Delsarte–Yudin and Cohn–Woo three-point bounds for 44 axes on ℝP¹¹ with the logarithmic repulsion −ln r

N = 44 undirected axes in ℝ¹² act as classical particles. Two at an angle θ have the distance r = sin θ. The energy E sums −ln r over all 946 pairs, and E₀ is its minimum.

Bounds are rounded outwards (lower ones down, upper ones up). The percentages that pairs and triples leave or close come from the printed bounds.

With t = cos²θ, a pair has f(t) = −½ ln(1 − t). The zonal polynomials of ℝP¹¹ are P₁ = (12t − 1)/11, P₂ = (224t² − 84t + 3)/143, P₃ = (384t³ − 288t² + 48t − 1)/143, P₄ = (12672t⁴ − 14784t³ + 5040t² − 504t + 7)/2431, … By the addition theorem, each structure factor S_k = 1 + (1/22) Σ_pairs P_k(t) is a sum of squares. For h = Σ c_k P_k,
E = 968 c₀ − 22 h(1) + Σ_pairs (f − h) + 22 Σ_(k≥1) c_k S_k,
so E₀ ≥ 968 c₀ − 22 h(1) if h ≤ f and c₁, c₂, … ≥ 0.

Where should h touch f? The uniform moments are ⟨t^j⟩ = 1/12, 1/56, … If S₁ to S_m vanished, a particle's 43 partners would have Σ t^j = 44⟨t^j⟩ − 1 = 8/3, −3/14, … up to j = m. Rule m, the Gauss or Radau quadrature for these sums, puts w partners at each root t of a polynomial. As f's derivatives are nonnegative, its Hermite interpolant there is an h ≤ f. Each has c_k ≥ 0, and proves E₀ ≥ 22 Σ w f. The last column is the rule's own 1 + Σ w P_(m+1)(t), which no real configuration can make negative. All entries are calculated from the unrounded t and w.
m | polynomial | t (w) | f(t) | lower bound | S_(m+1)
1 | 129t − 8 | 0.062 (43) | 0.03201 | 30.282 | 0.59
At m = 2, the rule has a root outside (0, 1). Rule 1 has S₃ = 1.3, S₄ = 0.85, S₅ = 1.1, S₆ = 0.98, S₇ = 1.0, and nothing negative up to k = 12, so by duality those degrees add nothing.

The tangent at t = 0.06 is, to 6 decimals,
h = 0.030938 + 0.531915(t − 0.06)
= −0.000977 + 0.531915t
= 0.043349 + 0.487589 P₁.
Here f − h = (t − 0.06)² f⁽²⁾(ξ)/2 ≥ 0, h(1) = 0.530938 and E₀ ≥ 30.28.

Rule 1 needs equiangular axes with Σ_z (x·z)(z·y) = (11/3) x·y. Among the 42 triangles on a pair, positive minus negative products of cosines would number (5/3)/√t = 6.6927, so 24.346 would be positive, which isn't an integer. About one particle, each of its partners would see others at azimuthal cosines 0.199 (×24.346), −0.332 (×17.654), so (from the unrounded values) their structure factors on S¹⁰ would start 0, 0, 0.71, 0.57, 1.3, 1.29.

For three distinct particles x, y, z let u = x·y, v = x·z, p = y·z − uv and q = (1 − u²)(1 − v²). The zonal polynomials of the azimuths about x become Q₀ = 1, Q₁ = p, Q₂ = (11p² − q)/10, Q₃ = (13p³ − 3pq)/10, Q₄ = (65p⁴ − 26p²q + q²)/40, Q₅ = (17p⁵ − 10p³q + pq²)/8, … Averaged over triples, for i, j of the parity of k, M_k[i, j] = 42⟨u^i v^j Q_k⟩ + ⟨u^(i+j) (1 − u²)^k⟩ is positive semidefinite, by the same addition theorem, and the Gram determinant requires q ≥ p². A semidefinite program adds this up to total degree D, and interval arithmetic verifies its bound (D = 20 lost precision and is left out).
D | moments | nearest shells t (w) with w > 0.06, uncertified | lower bound | seconds
8 | 14 | 0.06 (43) | no gain | 0.2
12 | 33 | 0.06 (43) | no gain | 0.3
16 | 63 | 0.06 (43) | no gain | 0.5

The best of 1000 numerical descents has, numerically, 44 inequivalent sites, with t from 2×10⁻⁷ to 0.128. Its verified energy gives 30.282 ≤ E₀ ≤ 30.453. Random positions average 44.95, so the correlation energy (the amount that the upper bound saves) is 14.50. Pairs alone leave 1.2% of the correlation energy. Triples close 0% of that at D = 8, 0% at D = 12 and 0% at D = 16, leaving 1.2%.